Ising model on the Shastry–Sutherland lattice, with J₁, J₂, J₄, J₅, J₇ and h

The infinite Shastry–Sutherland lattice has sites (1,−2), (−2,−1), (2,1), (−1,2), repeated with periods (6,0) and (0,6), with metric R² = x² + y². Each site has a spin σ = ±1, and H = Σ J σᵢσⱼ − Σ h σᵢ, counting each pair once, with couplings labelled by symmetry class.

class | R² | example | pairs per site
1 | 8 | (4,−1) to (2,1) | 1/2
2 | 10 | (2,1) to (−1,2) | 2
4 | 32 | (1,−2) to (5,2) | 1/2
5 | 34 | (1,−2) to (−4,1) | 2
7 | 58 | (−5,−2) to (2,1) | 2

Bound the ground-state energy per site, E₀, for (J₁, J₂, J₄, J₅, J₇, h) = (4, 1, 1, −1, −1, 1), (−3, −2, −1, −1, 3, 4), (5, 1, 1, 1, 1, 1) and (5, 4, 1, −1, 1, 2).

With spatial averages M = ⟨σ⟩ and C = ⟨σᵢσⱼ⟩, the energy per site is E = (1/2)J₁C₁ + 2J₂C₂ + (1/2)J₄C₄ + 2J₅C₅ + 2J₇C₇ − hM. An inequality that holds in every state of a small cluster can be averaged over all the cluster's symmetry images. That makes it a linear constraint on these moments in any configuration, periodic or not. Below, a, b, c, … are the values on a cluster's sites, in order, and brackets give the classes of their pairs. Each step adds a constraint that the last optimum violates, and minimizes E again. The steps were picked from a wider search, with the final certificate known.

For (4, 1, 1, −1, −1, 1), E = −M + 2C₁ + 2C₂ + (1/2)C₄ − 2C₅ − 2C₇. Term by term, E ≥ −19/2 at the moments (M, C₁, C₂, C₄, C₅, C₇) = (1, −1, −1, −1, 1, 1).
On the pair a (4,−1), b (2,1) [in class 1], L₁ = ⟨(1−a)(1−b)⟩ = 1 − 2M + C₁ ≥ 0. It was −2 at the last optimum; now linear programming gives E ≥ −17/2 at (0, −1, −1, −1, 1, 1).
On the triangle a (4,−1), b (−1,2), c (1,4) [bc in class 1; ab, ac in 5], ⟨(b+c−a)²⟩ = 3 + 2C₁ − 4C₅ ≥ 1, as the sum is odd, so L₂ = 1 + C₁ − 2C₅ ≥ 0. It was −2; now E ≥ −13/2 at (0, −1, −1, −1, 0, 1).
On (1,−2), (5,2), (−2,5) [ab in 4; ac, bc in 7], (a+b−c)² ≥ 1 gives L₃ = 1 + C₄ − 2C₇ ≥ 0. It was −2; now E ≥ −11/2 at (0, −1, −1, 1, 0, 1).
On (2,1), (−1,2), (1,4) [bc in 1; ab, ac in 2], (a+b+c)² ≥ 1 gives L₄ = 1 + C₁ + 2C₂ ≥ 0. It was −2; now E ≥ −9/2 at (1, 1, −1, 1, 1, 1).
On (2,1), (−1,2) [in class 2], L₅ = ⟨(1−a)(1−b)⟩ = 1 − 2M + C₂ ≥ 0. It was −2; now E ≥ −23/6 at (1/3, −1/3, −1/3, 1, 1/3, 1).
On (1,−2), (2,1), (−2,5) [ab in 2; bc in 4; ac in 7], (a+b−c)² ≥ 1 gives L₆ = 1 + C₂ − C₄ − C₇ ≥ 0. It was −4/3; now E ≥ −61/18 at (1/3, −1/3, −1/3, 1/9, 1/3, 5/9).
On a (1,−2), b (2,1), c (5,2), d (−2,5) [ab, bc in 2; ac, bd in 4; ad, cd in 7], ⟨(a+b+c−d−1)²⟩ = 5 − 4M + 4C₂ − 4C₇ ≥ 1, so L₇ = 1 − M + C₂ − C₇ ≥ 0. It was −2/9; now E ≥ −33/10 at (1/5, −3/5, −1/5, 1/5, 1/5, 3/5).
The certificate is E + 33/10 = (3/10)L₁ + L₂ + (7/10)L₃ + (7/10)L₄ + (1/5)L₆ + (2/5)L₇, in which no term is negative. From above, a search of periodic cells suggests σ = −1 only where y ≡ 1, 4, 8, 11 mod 15 (20-site cell). Per cell 8 of 10, 24 of 40, 4 of 10, 16 of 40 and 8 of 40 pairs are antiparallel, which matches the optimum, so E₀ = −33/10.
Relative to the ordering energy (a uniformly random configuration’s energy minus this one’s), 33/10, the gap went 188%, 158%, 97%, 67%, 36%, 16%, 2.7%, 0, and dropping one constraint reopens it to 6.1% (L₁), 57% (L₂), 36% (L₃), 36% (L₄), 6.1% (L₆) or 2.7% (L₇). For general couplings the multipliers are (3J₁ − 6J₂ − J₄ + 6J₅ − 2J₇ + 2h)/10 on L₁, −J₅ on L₂, (2J₁ − 4J₂ + J₄ + 4J₅ − 8J₇ − 2h)/10 on L₃, (2J₁ + 6J₂ + J₄ + 4J₅ + 2J₇ − 2h)/10 on L₄, (J₁ − 2J₂ − 2J₄ + 2J₅ − 4J₇ − h)/5 on L₆ and (6J₂ + J₄ + 2J₇ + 3h − 3J₁ − 6J₅)/5 on L₇. Varying h alone, the proof holds for 1/3 ≤ h ≤ 2. Below 1/3 the structure is beaten by σ = −1 only where y ≡ 1, 2, 5, 8, 13, 16 mod 18 (12-site cell), with moments (0, −1, 0, 1/3, 0, 2/3).

For (−3, −2, −1, −1, 3, 4), E = −4M − (3/2)C₁ − 4C₂ − (1/2)C₄ − 2C₅ + 6C₇. With L₁ to L₇, E ≥ −18 at (1, 1, 1, 1, 1, −1).
On (−5,−2), (2,1) [in class 7], L₈ = ⟨(1−a)(1−b)⟩ = 1 − 2M + C₇ ≥ 0. It was −2; now E ≥ −14 at (0, 1, 1, 1, 1, −1).
On the sites of L₆, (a−b+c)² ≥ 1 gives L₉ = 1 − C₂ − C₄ + C₇ ≥ 0. It was −2; now E ≥ −13 at (0, 1, 1, −1, 1, −1).
On the sites of L₃, (a+b+c)² ≥ 1 gives L₁₀ = 1 + C₄ + 2C₇ ≥ 0. It was −2; now E ≥ −32/3 at (1/3, 1, 1, −1/3, 1, −1/3).
On (1,−2), (2,1), (5,2) [ab, bc in 2; ac in 4], (a−b+c)² ≥ 1 gives L₁₁ = 1 − 2C₂ + C₄ ≥ 0. It was −4/3; now E ≥ −19/2 at (1/4, 1, 1/2, 0, 1, −1/2).
On (4,−1), (2,1), (−1,2) [ab in 1; bc in 2; ac in 5], (b+c−a)² ≥ 1 gives L₁₂ = 1 − C₁ + C₂ − C₅ ≥ 0. It was −1/2; now E ≥ −26/3 at (1/4, 2/3, 1/2, 0, 5/6, −1/2).
On the sites of L₇, ⟨(a−b+c+d−1)²⟩ = 5 − 4M − 4C₂ + 4C₇ ≥ 1, so L₁₃ = 1 − M − C₂ + C₇ ≥ 0. It was −1/4; now E ≥ −23/3 at (0, 2/3, 1/2, 0, 5/6, −1/2).
On a (1,−2), b (−4,1), c (−1,2), d (4,5) [bc in 2; ab, cd in 5; da in 7], one of a = b, b = c, c = d, d ≠ a must fail. Their failure rates obey 2(1 − C₅)/2 + (1 − C₂)/2 + (1 + C₇)/2 ≥ 1, or L₁₄ = 2 − C₂ − 2C₅ + C₇ ≥ 0. It was −2/3; now E ≥ −15/2 at (0, 1, 1/2, 0, 1/2, −1/2).
The certificate is E + 15/2 = (7/8)L₉ + (3/8)L₁₀ + (5/4)L₁₂ + 4L₁₃ + (3/8)L₁₄ + (1/4)(1 − C₁). Take σ = −1 only where x − y ≡ 1, 3, 5, 7, 9, 11 mod 24 (16-site cell). Per cell 0 of 8, 8 of 32, 4 of 8, 8 of 32 and 24 of 32 pairs are antiparallel, which matches the optimum, so E₀ = −15/2.
Relative to the ordering energy, 15/2, the gap went 140%, 87%, 73%, 42%, 27%, 16%, 2.2%, 0, and dropping one constraint reopens it to 16% (L₉), 6.7% (L₁₀), 6.7% (L₁₂), 13% (L₁₃) or 2.2% (L₁₄). As C₂ = 1/2 + (1/8)L₉ + (1/8)L₁₀ + (3/4)L₁₂ − (3/8)L₁₄ − (3/4)(1 − C₁), any configuration within ε of E₀ has 1/2 − 3ε ≤ C₂ ≤ 1/2 + (3/5)ε.

For (5, 1, 1, 1, 1, 1), E = −M + (5/2)C₁ + 2C₂ + (1/2)C₄ + 2C₅ + 2C₇. With L₁ to L₁₄, E ≥ −17/3 at (0, −1, 0, 1/3, −1, −2/3).
On the sites of L₂, (a+b+c)² ≥ 1 gives L₁₅ = 1 + C₁ + 2C₅ ≥ 0. It was −2; now E ≥ −26/7 at (1/7, −5/7, −1/7, 3/7, −1/7, −5/7).
On a (4,−1), b (2,1), c (−1,2), d (1,4) [ab, cd in 1; bc, bd in 2; ac, ad in 5], ⟨(a+b+c+d−1)²⟩ = 5 − 8M + 4C₁ + 4C₂ + 4C₅ ≥ 1, so L₁₆ = 1 − 2M + C₁ + C₂ + C₅ ≥ 0. It was −2/7; now E ≥ −11/3 at (0, −1, 0, 1/3, 0, −2/3).
The certificate is E + 11/3 = (11/12)L₄ + (1/3)L₉ + (5/6)L₁₀ + (3/4)L₁₅ + (1/2)L₁₆ + (1/3)(1 + C₁). Take σ = −1 only where y ≡ 1, 2, 7 mod 9 (12-site cell). Per cell 6 of 6, 12 of 24, 2 of 6, 12 of 24 and 20 of 24 pairs are antiparallel, which matches the optimum, so E₀ = −11/3.
Relative to the ordering energy, 11/3, the gap went 55%, 1.3%, 0, and dropping one constraint reopens it to 50% (L₄), 9.1% (L₉), 36% (L₁₀), 41% (L₁₅) or 1.3% (L₁₆). The simpler choice of σ = −1 only where x ≡ 0 mod 2 (4-site cell) has moments (0, 1, −1, 1, −1, −1), so the certificate's nonzero term is 1 + C₁ = 2, and it lies (1/3)·2 = 2/3 above the lower bound.

For (5, 4, 1, −1, 1, 2), E = −2M + (5/2)C₁ + 8C₂ + (1/2)C₄ − 2C₅ + 2C₇. With L₁ to L₁₆, E ≥ −13/2 at (1/4, 0, −1/2, 0, 1/2, −1/2).
On a (1,−2), b (−2,−1), c (2,1), d (−1,2), e (5,2), f (1,4), g (−2,5), k (4,5), add these lines, whose means follow the arrows:
  −(a + b + c + d + e + f + g + k) → −8M
  df → C₁
  2(dg + fg) + ab + ac + bd + cd + ce + cf + ek + fk → 12C₂
  cg → C₄
  −3(bf + dk) → −6C₅
  3(ak + be) + ag + eg → 8C₇
  bc + ck − (ad + ef) → 0, in a further class 3, with R² = 20
Over 2⁸ states the least sum is −12, so L₁₇ = 12 − 8M + C₁ + 12C₂ + C₄ − 6C₅ + 8C₇ ≥ 0. It was −3; now E ≥ −6 at (1/4, 0, −1/2, −1, 1/2, 0).
On a (1,−2), b (−2,−1), c (4,−1), d (2,1), e (−1,2), f (5,2), g (1,4), k (4,5), add:
  −(a + b + c + d + f + k) → −6M
  cd → C₁
  4(ac + cf) + 3(ab + fk) + ad + be + df + gk → 18C₂
  4af → 4C₄
  −2(bg + ce + cg + ek) → −8C₅
  2(ak + bf) → 4C₇
  bd + dk − (ae + fg) → 0, in class 3
  2(bc + ck) − 2(ag + ef) → 0, in a further class 6, with R² = 36
Over 2⁸ states the least sum is −11, so L₁₈ = 11 − 6M + C₁ + 18C₂ + 4C₄ − 8C₅ + 4C₇ ≥ 0. It was −15/2; now E ≥ −61/11 at (−3/11, −1/11, −5/11, 7/11, 5/11, −9/11).
On a (1,−2), b (−2,−1), c (4,−1), d (2,1), e (−1,2), f (5,2), g (1,4), k (−2,5), add:
  c − (e + g + k) → −2M
  2eg + cd → 3C₁
  2(ek + gk) + ac + ad + cf + de + df + dg → 10C₂
  dk → C₄
  −(ce + cg) − 2bg → −4C₅
  2bf + ak + fk → 4C₇
  ae − fg → 0, in class 3
Over 2⁸ states the least sum is −8, so L₁₉ = 8 − 2M + 3C₁ + 10C₂ + C₄ − 4C₅ + 4C₇ ≥ 0. It was −8/11; now E ≥ −11/2 at (1/5, −2/5, −3/10, 1/5, 3/10, −3/5).
The certificate is E + 11/2 = (1/16)L₂ + 2L₄ + (3/16)L₁₇ + (1/16)L₁₈ + (1/16)L₁₉. Take σ = −1 only where x − y ≡ 1, 3 mod 8 (16-site cell). Per cell 4 of 8, 24 of 32, 0 of 8, 8 of 32 and 24 of 32 pairs are antiparallel, and the moments are (0, 0, −1/2, 1, 1/2, −1/2), so E₀ = −11/2.
Relative to the ordering energy, 11/2, the gap went 18%, 9.1%, 0.83%, 0, and dropping one constraint reopens it to 1.2% (L₂), 24% (L₄), 3.0% (L₁₇), 5.5% (L₁₈) or 0.83% (L₁₉). The simpler choice of σ = −1 only where x ≡ 0 mod 2 (4-site cell) has moments (0, 1, −1, 1, −1, −1), so the certificate's nonzero terms are L₂ = 4, L₁₈ = 2 and L₁₉ = 2, and it lies (1/16)·4 + (1/16)·2 + (1/16)·2 = 1/2 above the lower bound.

The searches whose results were kept took 1 s.